Local energies of the compass ladder in a field

Each cell n ∈ ℤ has two spins ½, with Pauli matrices (Xₙ, Yₙ, Zₙ) and (X′ₙ, Y′ₙ, Z′ₙ), and

H = Σₙ [−XₙXₙ₊₁ − X′ₙX′ₙ₊₁ + 1.5 ZₙZ′ₙ − Zₙ − Z′ₙ].

Bound the ground-state energy per cell, e, by Barta's inequality with Jastrow functions.

Bounds are rounded outwards (lower ones down, upper ones and ⟨H⟩ up), but a fraction's decimal after ≈ is rounded to the nearest. Gaps come from the printed bounds.

No off-diagonal element in the z basis is positive. The ground state is then nonnegative, so for any ψ > 0, e is an average of the local energy Hψ/ψ per cell over configurations, and at least its minimum. A pattern lists the sites in the order 1, 1′, 2, … and repeats.

For ψ = 1 the local energy is −2.5 on ↑↑, −3.5 on ↑↓, 1.5 on ↓↓, −3 on ↑↑↑↓ and −19/6 on ↑↑↑↓↑↓, and a search of all patterns finds nothing lower than −3.5.

For ψ = Πₙ u^((1/2) (Zₙ + Z′ₙ)) v^((1/2) ZₙZ′ₙ), lowering Zₙ and lowering Zₙ₊₁ multiplies ψ by u⁻² v^(−Z′ₙ − Z′ₙ₊₁); lowering Zₙ and raising Zₙ₊₁, by v^(−Z′ₙ + Z′ₙ₊₁); lowering Z′ₙ and lowering Z′ₙ₊₁, by u⁻² v^(−Zₙ − Zₙ₊₁); lowering Z′ₙ and raising Z′ₙ₊₁, by v^(−Zₙ + Zₙ₊₁) (with the values before the move).

pattern | local energy | at u = 5/4, v = 3/4
↑↑ | −0.5 − 2u⁻²v⁻² | −2.7756
↑↓ | −1.5 − u⁻²v² − u²v² | −2.7389
↓↓ | 3.5 − 2u²v⁻² | −2.0556
↑↑↑↓ | −2 − u⁻² | −2.6400
↑↑↑↑↑↓ | −1.5 − (2/3)(u⁻²v⁻² + u⁻²) | −2.6852
↑↓↑↓↓↑↓↑ | −1.5 − 0.5(u⁻²v² + u²v²) − v² | −2.6820

Each piece of the local energy depends on at most four consecutive spins, so a configuration is a path through overlapping words, and the lowest is a cycle. The table shows a few, including the lowest from a search of them all, the pattern ↑↑, so e ≥ −1249/450 ≈ −2.7756.

A matrix-product state of bond dimension 32 gives e ≤ −2.521. Each row below optimizes one factor for every product of z components of its type. Distances count places in the order above. The factors printed above were simplified, so a row of the same type can do better. A gap is the distance to −2.521 as a fraction of |e| ≈ 2.521.

products | factors | e ≥ | gap | some lowest patterns | ⟨H⟩ in ψ | time
one site | 2 | −3.5 | 39% | ↑↓, ↓↑ | −1.99999 | 0.01 s
pairs, distance ≤ 1 | 4 | −2.722 | 8.0% | ↑↑, ↑↓, ↓↑ | −2.484 | 0.01 s
pairs, distance ≤ 2 | 6 | −2.630 | 4.3% | ↑↑, ↑↓, ↓↑ | −2.498 | 0.01 s
pairs, distance ≤ 3 | 8 | −2.629 | 4.3% | ↑↑, ↑↓, ↓↑ | −2.498 | 0.02 s
pairs, distance ≤ 4 | 10 | −2.629 | 4.3% | ↑↑, ↑↓, ↓↑ | −2.498 | 0.06 s
pairs, distance ≤ 5 | 12 | −2.629 | 4.3% | ↑↑, ↑↓, ↓↑ | −2.498 | 0.2 s
pairs, distance ≤ 6 | 14 | −2.627 | 4.2% | ↑↓, ↓↑, ↑↑↑↓ | not computed | 1 s
degree ≤ 4, distance ≤ 2 | 8 | −2.630 | 4.3% | ↑↑, ↑↓, ↓↑ | −2.497 | 0.03 s
degree ≤ 4, distance ≤ 3 | 16 | −2.554 | 1.3% | ↑↓, ↓↑, ↑↑↑↑↑↓ | −2.5196 | 0.09 s

So local energies and that state give −2.554 ≤ e ≤ −2.521. The lower bound comes from the optimized factors of the row “degree ≤ 4, distance ≤ 3”, by a separate certificate that is not printed. For comparison, locally translation-invariant density matrices on eight spins give e ≥ −2.538 (0.7 s), a gap of 0.017, which is 1.9 times narrower than the 0.033 of local energies. Altogether, with those density matrices, −2.538 ≤ e ≤ −2.521.